A particle in a polyiamond of 21 triangles

·· ·· ▲A ▼B ▲C ·· ··
▼D ▲E ▼F ▲G ▼H ▲I ▼J
▲K ▼L ▲M ▼N ▲O ▼P ▲Q
▼R ▲S ▼T ·· ▼U ·· ··

These equilateral triangles of side 1 are joined along their common edges. Bound the lowest eigenvalue λ₁ of the continuum −∇² with hard walls. How much must be known about the higher levels?

Bounds are rounded outwards (lower ones down, upper ones up), and the tabulated levels μ are rounded down and Ritz values up. Gaps come from the printed bounds.

The area is 21√3/4, so Faber–Krahn gives λ₁ ≥ 1.998. Along the three lattice directions, chord lengths ℓ are at most (4, 4, 3) in E, F, G, H, L, M and N; (4, 3, 3) in I, O and P; (4, 4, 2) in K. Each chord costs at least π²/ℓ², |∇ψ|² is 2/3 of the three squared derivatives' sum, and no triangle, listed or not, has a smaller Σ1/ℓ² than the first, so λ₁ ≥ (2π²/3)(1/16 + 1/16 + 1/9) ≥ 1.553.

Crouzeix–Raviart functions are linear on each triangle and match only at edge midpoints. Their lowest level μ obeys μu = 16u − 4s, where s sums u over the other edges of an edge's two triangles. By Collatz–Wielandt, the largest s/u for any positive u on the 24 inner edges bounds μ from below:

edge | u | s | s/u ≤
AB | 17 | 42 + 17 = 59 | 3.471
AF | 42 | 17 + 57 + 72 = 146 | 3.477
BC | 17 | 17 + 41 = 58 | 3.412
CH | 41 | 17 + 71 + 54 = 142 | 3.464
DE | 32 | 57 + 52 = 109 | 3.407
EF | 57 | 42 + 32 + 52 + 72 = 198 | 3.474
EL | 52 | 32 + 57 + 35 + 57 = 181 | 3.481
FG | 72 | 42 + 57 + 71 + 81 = 251 | 3.487
GH | 71 | 41 + 72 + 81 + 54 = 248 | 3.493
GN | 81 | 72 + 71 + 71 + 69 = 283 | 3.494
HI | 54 | 41 + 71 + 29 + 47 = 188 | 3.482
IJ | 29 | 54 + 47 = 101 | 3.483
IP | 47 | 54 + 29 + 52 + 29 = 164 | 3.490
KL | 35 | 52 + 13 + 57 = 122 | 3.486
KR | 13 | 35 + 9 = 44 | 3.385
LM | 57 | 52 + 35 + 71 + 41 = 199 | 3.492
MN | 71 | 81 + 57 + 41 + 69 = 248 | 3.493
MT | 41 | 57 + 71 + 15 = 143 | 3.488
NO | 69 | 81 + 71 + 52 + 35 = 239 | 3.464
OP | 52 | 47 + 69 + 35 + 29 = 180 | 3.462
OU | 35 | 69 + 52 = 121 | 3.458
PQ | 29 | 47 + 52 = 99 | 3.414
RS | 9 | 13 + 15 = 28 | 3.112
ST | 15 | 41 + 9 = 50 | 3.334

So μ ≥ 16 − 4×283/81 = 164/81, from GN. Liu's bound 1/λ₁ ≤ 1/μ + (0.1893h)² allows for what such functions miss on triangles of side h. With h = 1 it gives λ₁ ≥ 1.887. From above, take a continuous piecewise linear ψ with these values on the lattice with h = 1/2, where dots lie on the wall:

             ·   ·   ·
           ·   6   6   ·
 ·   ·   ·  10  14  10   ·   ·   ·
   ·   5  13  19  18  12   4   ·
     ·  11  18  20  16   9   ·
   ·   7  14  15  13   9   4   ·
 ·   4   8   8   ·   4   ·   ·   ·
   ·   3   4   ·   ·   ·
     ·   ·   ·       ·

With Σψ² = 3610 and Σψψ′ = 8982 over neighbouring pairs, λ₁ ≤ 32(10830 − 8982)/(10830 + 8982) ≤ 2.985. On finer meshes, the same two methods give:

h | edges | μ | lower | upper | gap/upper | time
1/2 | 111 | 2.447 | 2.394 | 2.976 | 20% | 7 ms
1/4 | 474 | 2.5809 | 2.566 | 2.765 | 7.2% | 10 ms
1/8 | 1956 | 2.6309 | 2.627 | 2.699 | 2.7% | 30 ms
1/16 | 7944 | 2.650 | 2.649 | 2.676 | 1.0% | 0.3 s (also bounding λ₂ to λ₅)

The finest mesh also proves λ₂ ≥ ρ = 5.33. For a normalized trial state u of energy Λ < ρ and a field σ with div σ = −Λu, let η² = ∫|σ − ∇u|². Lehmann–Goerisch gives 1/λ₁ ≤ 1/Λ + ρη²/(Λ²(ρ − Λ)).

degree | triangles | η² | lower | upper Λ | gap/upper | time
2 | 84 | 0.048 | 2.602 | 2.6965 | 3.5% | 10 ms
4 | 84 | 0.0113 | 2.646 | 2.6694 | 0.88% | 10 ms
2 | 204, graded | 0.0072 | 2.654 | 2.669 | 0.56% | 10 ms
4 | 324, graded | 5.5×10⁻⁵ | 2.66223 | 2.662343 | 0.0042% | 40 ms

Keep degree 4 without grading, whose lowest Ritz values are 2.670, 5.353, 6.930 and 9.159. With n states, ρ must bound level n + 1 and exceed the n-th of these.

n | source of ρ | ρ | λ₁ ≥ | gap/2.670
1 | two equal discs (Krahn–Szegő) | 3.99 | 2.635 | 1.3%
1 | h = 1/2 | 4.83 | 2.644 | 0.97%
1 | h = 1/4 | 5.19 | 2.646 | 0.90%
1 | h = 1/16 | 5.33 | 2.646 | 0.90%
2 | h = 1/16 | 6.88 | 2.651 | 0.71%
4 | h = 1/16 | 11.2 | 2.654 | 0.60%